Certifying the spin gap of a C₁₄H₁₄ hydrocarbon with one hexagon in the Hubbard model

The molecule is C₁₄H₁₄, with the SMILES C=CC=C1C(=C)C(=C)C(=C)C(=C)C1=C. Its 14 carbons, numbered in that order, have one π orbital each, and the 14 bonds are 1–2–3–4–5–6, 7–8, 9–10, 11–12, 13–14, 4–13, 5–7, 7–9, 9–11 and 11–13. The Hamiltonian is H = −t Σ hᵢⱼ + U Σ nᵢ↑nᵢ↓, where hᵢⱼ = Σσ (c†ᵢσ cⱼσ + h.c.) hops along a bond. Here t = 1 and U = 2, so energies are in units of t.

For 14 π electrons in this finite lattice model, E(M) is the lowest energy with Sᶻ = M, that is, with total spin at least M. Is the ground state a singlet, and by what margin?

Bounds are rounded outwards (lower ones down, upper ones up). Gaps and percentages come from the rounded numbers.

The Hückel levels are ±2.430, ±1.750, ±1.618, ±1.276, ±0.618, ±0.533 and ±0.346, so 14 free electrons close a shell below a gap of 0.692. Atom by atom, the frontier orbitals are (0.44, 0.15, −0.39, −0.29, 0.14, 0.42, −0.08, −0.24, 0.06, 0.19, −0.08, −0.24, 0.14, 0.42) at −0.346 and (0.44, −0.15, −0.39, 0.29, 0.14, −0.42, 0.08, −0.24, 0.06, −0.19, 0.08, −0.24, 0.14, −0.42) at 0.346. Atoms 1, 3, 5, 8, 9, 12 and 13 form one sublattice, against seven in the other, so Lieb's theorem gives S = 0, but not the size of the gap.

Free electrons have −17.14 at M = 0 and −16.45 at M = 1. With the interaction, matrix-product states of bond dimension 200 give E(0) ≤ −11.401 and E(1) ≤ −10.940.

The trial states suggest Δ = E(1) − E(0) ≈ 0.461, but a positive lower bound on Δ needs a lower bound on E(1) above −11.401. We minimize ⟨H⟩ over moments for which ⟨A†B⟩ is a positive semidefinite matrix, and verify the dual solution in interval arithmetic. The sector enters as ⟨A†Z⟩ = 0 for Z = Σnᵢ − 14 and, for M = 1, the total Sᶻ − 1. Moments are averaged over particle–hole conjugation and the symmetry (5↔13, 6↔14, 7↔11, 8↔12). Rung 0 draws A and B from 1, cᵢσ, nᵢ, nᵢ↑nᵢ↓, cᵢ↑cᵢ↓ and the spins Sᵢ, and each later rung adds a family, all together with adjoints, spin-rotated images and i ↔ j.

rung | added | moments | seconds | E(0) ≥ | E(1) ≥ | Δ ≥ | Δ ≤
0 | – | 259 and 456 | 0.3 | −17.143 | −16.451 | −5.050 | 6.203
1 | nᵢ↓cᵢ↑ on the 14 atoms | 336 and 617 | 0.4 | −11.998 | −11.702 | −0.301 | 1.058
2 | Sᶻᵢcⱼ↑ + S⁻ᵢcⱼ↓ on the 14 bonds | 607 and 1196 | 1.9 | −11.646 | −11.280 | 0.121 | 0.706
3 | Sᶻᵢcₖ↑ + S⁻ᵢcₖ↓ on the 20 pairs i, k two bonds apart | 1280 and 2599 | 12 | −11.527 | −11.203 | 0.198 | 0.587
4 | nᵢcⱼ↑ on the 14 bonds | 1889 and 3898 | 38 | −11.519 | −11.171 | 0.230 | 0.579

Rung 2 is the first to prove Δ > 0, and the last bracket is 76% as wide as the expected gap. So the ground state is a singlet, and these bounds put every other spin at least 0.230 higher. The differences of each rung's two lower bounds, 0.296, 0.366, 0.324 and 0.348 from rung 1 on, are only estimates. At rung 2, a rotation-invariant mixture with only ⟨S²⟩ ≥ 2 has 607 moments and gives E(1) ≥ −11.646, a loss of 0.366.

Some uncertified moments at rung 4, beside the symmetry-averaged trial states', are:

moment | M = 0, optimum | M = 0, trial | M = 1, optimum | M = 1, trial
⟨Sᶻ₁⟩ | 0.000 | 0.000 | 0.182 | 0.262
⟨Sᶻ₂⟩ | 0.000 | 0.000 | −0.015 | −0.029
⟨Sᶻ₃⟩ | 0.000 | 0.000 | 0.121 | 0.184
⟨Sᶻ₄⟩ | 0.000 | 0.000 | 0.055 | 0.095
⟨Sᶻ₅⟩ | 0.000 | 0.000 | 0.004 | −0.009
⟨Sᶻ₆⟩ | 0.000 | 0.000 | 0.166 | 0.208
⟨Sᶻ₇⟩ | 0.000 | 0.000 | 0.011 | 0.008
⟨Sᶻ₈⟩ | 0.000 | 0.000 | 0.094 | 0.027
⟨h₁₂⟩ | 1.530 | 1.575 | 1.344 | 1.262
⟨h₂₃⟩ | 0.976 | 0.932 | 1.143 | 1.236
⟨h₃₄⟩ | 1.316 | 1.358 | 1.037 | 0.835
⟨h₄₅⟩ | 0.821 | 0.783 | 0.932 | 0.989
⟨h₅₆⟩ | 1.447 | 1.498 | 1.257 | 1.243
⟨h₅₇⟩ | 0.770 | 0.734 | 0.836 | 0.776
⟨h₇₈⟩ | 1.481 | 1.521 | 1.348 | 1.463
⟨h₇₉⟩ | 0.774 | 0.741 | 0.839 | 0.758

For other values of U the first rungs give these lower bounds on Δ.

U | E(0) ≤ | E(1) ≤ | difference | rung 1 | rung 2 | rung 3
1 | −13.956 | −13.382 | 0.574 | 0.217 | 0.400 | 0.437
4 | −7.860 | −7.551 | 0.309 | −0.957 | −0.273 | −0.069
8 | −4.513 | −4.339 | 0.174 | −1.141 | −0.438 | −0.131
16 | −2.352 | −2.262 | 0.090 | −0.801 | −0.309 | −0.064